Intermediate Hamiltonians for the Morse potential

In the continuum in three dimensions, H = −∇² + V(r) (ħ = 1, mass ½), with V(r) = 80(2e^(−2r) − 2e^(−r)). Bound the lowest level E with ℓ = 0 and with ℓ = 1, by splitting off a solvable Coulomb Hamiltonian H₀ and projecting the rest on N functions. Errors, in brackets, are relative to the binding energy.

Bounds are rounded outwards (lower ones down, upper ones up), and the Sturmians' κ and Z in the safe direction. Errors come from the printed numbers.

Write H = H₀ + W with W > 0. By Cauchy–Schwarz, W ≥ Σ|i⟩(B⁻¹)ᵢⱼ⟨j| for any N functions, where Bᵢⱼ = ⟨i|1/W|j⟩. Bazley takes H₀'s lowest eigenstates, so the levels are bounded below by those of an N×N matrix, but capped at the first level of H₀ that is left out. Ritz's upper bound uses ⟨i|W|j⟩ in place of B⁻¹. Integrals and eigenvalues are enclosed in interval arithmetic, and errors are measured from the middle of a validated node count's interval. The tables give that matrix's lowest eigenvalue, the cap, and the resulting bounds.

For ℓ = 0, −33.772662 < E < −33.772661, and the next level is between −22.856 and −22.855. The base potential −45/r leaves W = 45/r − 160e^(−r) + 160e^(−2r). H₀'s levels begin −506.25, −2025/16 and −56.25, and its first two reduced radial functions are r e^(−45r/2) and (1 − 45r/4)r e^(−45r/4). In the first, ⟨1/W⟩ ≈ 0.001526757, whose inverse 654.983 replaces ⟨W⟩ ≈ 1003.14. For N = 2, with normalized functions, B ≈ [[0.00152676, −0.000637011], [−0.000637011, 0.00780834]] and B⁻¹ ≈ [[678.062, 55.3168], [55.3168, 132.581]].
N | matrix's lowest | cap | lower | Ritz | lower, next level
1 | 148.7 | −2025/16 | −126.6 (275%) | 497 (1570%) | −127 (456%)
2 | −10.74 | −56.25 | −56.3 (67%) | 5.4 (116%) | −56.3 (146%)
3 | −34.77 | −2025/64 | −34.8 (3.0%) | −28.8 (15%) | −31.7 (39%)
4 | −33.922 | −81/4 | −33.93 (0.47%) | −33.722 (0.15%) | −24.9 (8.9%)
6 | −33.7905 | −2025/196 | −33.791 (0.054%) | −33.7628 (0.029%) | −23.66 (3.5%)
The cap sets the lower bound on E at N = 1 and 2.

The deeper base −70/r, tuned for N = 6, has the levels −1225, −306.25 and −1225/9. In its lowest state, ⟨1/W⟩ ≈ 0.0006173584, whose inverse 1619.80 replaces ⟨W⟩ ≈ 2443.70. For N = 2, with normalized functions, B ≈ [[0.000617358, −0.000237511], [−0.000237511, 0.00264253]] and B⁻¹ ≈ [[1677.82, 150.803], [150.803, 391.979]].
N | matrix's lowest | cap | lower | Ritz | lower, next level
1 | 394.8 | −306.25 | −307 (809%) | 1219 (3710%) | −307 (1240%)
2 | 31.72 | −1225/9 | −137 (306%) | 57.2 (269%) | −137 (499%)
3 | −19.37 | −76.5625 | −76.6 (127%) | −12.5 (63%) | −76.6 (235%)
4 | −32.46 | −49 | −49.0 (45%) | −30.6 (9.4%) | −49.0 (114%)
6 | −33.78127 | −25 | −33.7813 (0.026%) | −33.7663 (0.019%) | −25.0 (9.4%)
The cap sets the lower bound on E at N = 1, 2, 3 and 4.

Bound Coulomb states are not complete, but the Sturmians Sₙ, which are r e^(−κr) times Laguerre polynomials orthonormal in the weight 1/r, are. With a base −Z/r, they make H₀ + κ² diagonal, with entries 2κ(n + 1) − Z for n = 0, 1, …. Projecting W on Sₙ/r then proves E ≥ −κ² if that diagonal plus B⁻¹ is positive, and no omitted entry is negative. Any Z ≥ 42 keeps W positive, and Z is taken about as large as the omitted entries allow. The Ritz column uses its own κ, at which −κ² is its result. For N = 1, κ = 11.25 and Z = 45 give the entries −22.5 and 0, and B⁻¹ ≈ 43.4389 lifts the first to 21. For N = 2, κ = 7.5 and Z = 45 give the entries −30, −15 and 0. Then B ≈ [[0.0239795, −0.00246059], [−0.00246059, 0.0293901]], and the sum [[12.0637, 3.52164], [3.52164, 19.3199]] has determinant 220.
N | κ | Z | lower | Sturmian Ritz | time
1 | 11.25 | 45 | −126.6 (275%) | −15.2 (55%) | 90 ms
2 | 7.5 | 45 | −56.3 (67%) | −26.3 (22%) | 0.3 s
3 | 5.823 | 46.5 | −33.91 (0.41%) | −31.8 (5.8%) | 0.4 s
4 | 5.8125 | 58 | −33.786 (0.039%) | −33.62 (0.45%) | 0.8 s
6 | 5.811442 | 81 | −33.77286 (0.00059%) | −33.7688 (0.011%) | 0.8 s
From below, six Sturmians beat the best result with six bound states.

For ℓ = 1, −30.0779774 < E < −30.0779773, and the next level is between −19.3820 and −19.3819. With the base −45/r, H₀'s levels begin −2025/16, −56.25 and −2025/64, and its first two reduced radial functions are r²e^(−45r/4) and (1 − 15r/4)r²e^(−15r/2). In the first, ⟨1/W⟩ ≈ 0.00613461, whose inverse 163.010 replaces ⟨W⟩ ≈ 228.912. For N = 2, with normalized functions, B ≈ [[0.00613461, −0.00370867], [−0.00370867, 0.0329955]] and B⁻¹ ≈ [[174.894, 19.6579], [19.6579, 32.5167]].
N | matrix's lowest | cap | lower | Ritz | lower, next level
1 | 36.45 | −56.25 | −56.3 (87%) | 103 (442%) | −56.3 (190%)
2 | −28.75 | −2025/64 | −31.7 (5.4%) | −17.0 (43%) | −31.7 (64%)
3 | −30.191 | −81/4 | −30.20 (0.41%) | −30.008 (0.23%) | −20.25 (4.5%)
4 | −30.187 | −225/16 | −30.19 (0.37%) | −30.024 (0.18%) | −19.94 (2.9%)
6 | −30.1505 | −2025/256 | −30.151 (0.24%) | −30.049 (0.096%) | −19.476 (0.49%)
The cap sets the lower bound on E at N = 1 and 2.

The deeper base −87/r, tuned for N = 6, has the levels −7569/16, −841/4 and −7569/64. In its lowest state, ⟨1/W⟩ ≈ 0.00136444, whose inverse 732.901 replaces ⟨W⟩ ≈ 931.106. For N = 2, with normalized functions, B ≈ [[0.00136444, −0.000527082], [−0.000527082, 0.00378992]] and B⁻¹ ≈ [[774.512, 107.715], [107.715, 278.838]].
N | matrix's lowest | cap | lower | Ritz | lower, next level
1 | 259.8 | −841/4 | −211 (602%) | 459 (1630%) | −211 (989%)
2 | 26.40 | −7569/64 | −118.3 (293%) | 46.2 (254%) | −118.3 (510%)
3 | −18.28 | −75.69 | −75.7 (152%) | −12.5 (58%) | −75.7 (291%)
4 | −29.04 | −841/16 | −52.6 (75%) | −27.9 (7.2%) | −52.6 (171%)
6 | −30.0780119 | −7569/256 | −30.078012 (0.00012%) | −30.077938 (0.00013%) | −29.6 (53%)
The cap sets the lower bound on E at N = 1, 2, 3 and 4.

With Sturmians, the entries are 2κ(n + 2) − Z. For N = 1, κ = 7.5 and Z = 45 give the entries −15 and 0, and B⁻¹ ≈ 35.5835 lifts the first to 21. For N = 2, κ = 5.63 and Z = 45 give the entries −22.48, −11.22 and 0.04. Then B ≈ [[0.03342007, −0.01328094], [−0.01328094, 0.05838646]], and the sum [[10.4157, 7.48266], [7.48266, 7.60931]] has determinant 23.
N | κ | Z | lower | Sturmian Ritz | time
1 | 7.5 | 45 | −56.3 (87%) | −17.9 (40%) | 80 ms
2 | 5.63 | 45 | −31.7 (5.4%) | −26.6 (12%) | 0.3 s
3 | 5.4869 | 54.8 | −30.107 (0.096%) | −29.72 (1.2%) | 0.4 s
4 | 5.48479 | 65 | −30.0830 (0.017%) | −30.045 (0.11%) | 0.5 s
6 | 5.4843464 | 87 | −30.078056 (0.00026%) | −30.0763 (0.0056%) | 0.8 s
From below, these Sturmians don't beat the best result with six bound states.